Sum-rule bounds on the polarizability of HSCu

HSCu lies in the yz plane, with z pointing from S to Cu and H on the +y side. It has S–H = 1.36 Å, S–Cu = 2.14 Å and ∠HSCu = 93°. Ĥ is the Coulomb Hamiltonian of 6 electrons (40 more are frozen) in 6 orbitals: 16a′² 17a′² 6a″² of Hartree–Fock (RHF) in def2-TZVPD, and the 3 virtual combinations spanning their coupled response to an electric field along z. Its rounded integrals define a finite-basis problem, not the continuum one. Energies are in Eh, with totals counted from E(RHF) = −2037.080 Eh. The Fock levels are 16a′ −0.465 (57% on S), 17a′ −0.350 (80% on S), 6a″ −0.320 (98% on S), v₁ 0.050 (82% on Cu), v₂ 0.163 and v₃ 0.218. Percentages are uncertified weights of orbitals on atoms and, below, of vectors in excitations i → a of the RHF determinant (only the largest are listed).

ψ is the lowest of 95 ¹A′ states (in Cs). An excited state n, at ω above it, has strength s = |⟨n|Z|ψ⟩|², where Z sums the electrons' coordinates. Bound α_zz = 2Σs/ω in atomic units, from the sums m_k = Σsωᵏ, which are expectation values in ψ, and a sharp floor under ω. Bounds are rounded outwards. Widths are taken from the printed bounds; other table entries, intermediate steps and diagnostics use unrounded values.

Z takes ψ into 94 excited ¹A′ states, as 52% 17a′ → v₁, 28% 6a″ → v₂ and 16% 16a′ → v₃. The lowest (93% 17a′ → v₁) has ω ≥ Δ = 0.206. Both ψ and Δ come from an untimed diagonalization, and are then verified. The sums are m₀ = 6.90984, m₁ = 2.10627, m₂ = 0.715987 and m₃ = 0.272137. Putting every ω at Δ gives Unsöld's α_zz ≤ 2m₀/Δ = 13.820/0.206 ≈ 67.1. The mean is a₁ = m₁/m₀ = 0.30482, so by convexity α_zz ≥ 13.820/0.30482 ≈ 45.3. With the variance b₁² = m₂/m₀ − a₁² ≈ 0.010702, the worst case is a 2×2 matrix with elements a₁, b₁ and a* that has one level at Δ. That needs a* = 0.206 + 0.010702/(0.30482 − 0.206) ≈ 0.3143, so α_zz ≤ 13.820/(0.30482 − 0.010702/0.3143) ≈ 51.1. From m₃ the true element is a₂ ≈ 0.4239, and 13.820/(0.30482 − 0.010702/0.4239) ≈ 49.43 is a lower bound again. In general the sums through m_2k fix k Lanczos steps, and α_zz = 2m₀/(a₁ − b₁²/(a₂ − b₂²/…)). As the derivatives of 1/ω alternate in sign, this is too low when cut off after a_k (Gauss), and too high when closed by the a* that puts a pole at Δ (Radau):
k | a_k | b_k | a* | α_zz ≥ | ≤ | width/middle
1 | 0.3048 | 0.1035 | 0.3143 | 45.3 | 51.1 | 12%
2 | 0.4239 | 0.1874 | 0.5264 | 49.43 | 50.28 | 1.7%
3 | 0.9457 | 0.3967 | 0.5814 | 49.86 | 50.07 | 0.42%
4 | 0.8385 | 0.4317 | 0.9308 | 49.984 | 50.039 | 0.11%
5 | 1.315 | 0.6434 | 1.284 | 50.018 | 50.034 | 0.032%
6 | 1.694 | 0.6857 | 1.353 | 50.0287 | 50.0327 | 0.0080%

The 6 steps take 0.3 ms. At k = 2, Gauss puts the rounded strengths 5.178 at 0.245 and 1.732 at 0.484, and Radau 3.106 at 0.206, 3.599 at 0.369 and 0.205 at 0.680. The uncertified spectrum's main lines are 2.51 at 0.206 (93% 17a′ → v₁), 1.83 at 0.290 (69% 6a″ → v₂) and 1.43 at 0.464 (97% 16a′ → v₃). Radau's pole at Δ gives 60% of its bound, and the real level 49% of α_zz. The upper side has 29% of the unrounded slack. The oscillator strengths sum to 2m₁ = 4.21, against 6 active electrons.

For comparison, coupled Hartree–Fock with all electrons and all of def2-TZVPD gives α_zz = 51.7 (uncertified). At a frequency ν < 0.206, 2/ω becomes 1/(ω − ν) + 1/(ω + ν). At k = 6, the ν² coefficient of α_zz lies in [818.5, 820.1], and α_zz(ν) in:
ν | k = 1 | k = 2 | k = 6
0.062 | [47.2, 54.9] | [52.4, 53.9] | [53.432, 53.445]
0.12 | [53.6, 70.6] | [63.2, 68.1] | [66.62, 66.73]
0.19 | [74.1, 255.2] | [114, 230] | [185, 204]

Changing S–Cu from 2.14 Å, with new orbitals:
S–Cu | Δ | m₀ | a₁ | b₁ | α_zz at k = 1 | at k = 6
1.90 Å | 0.207 | 6.780 | 0.3168 | 0.0965 | [42.8, 47.6] | [46.7267, 46.7302]
2.40 Å | 0.187 | 7.348 | 0.2761 | 0.120 | [53.2, 62.6] | [61.2094, 61.2146]
2.60 Å | 0.165 | 7.821 | 0.2436 | 0.129 | [64.2, 78.5] | [76.880, 76.892]

So α_zz rises at each step from 1.90 Å to 2.60 Å.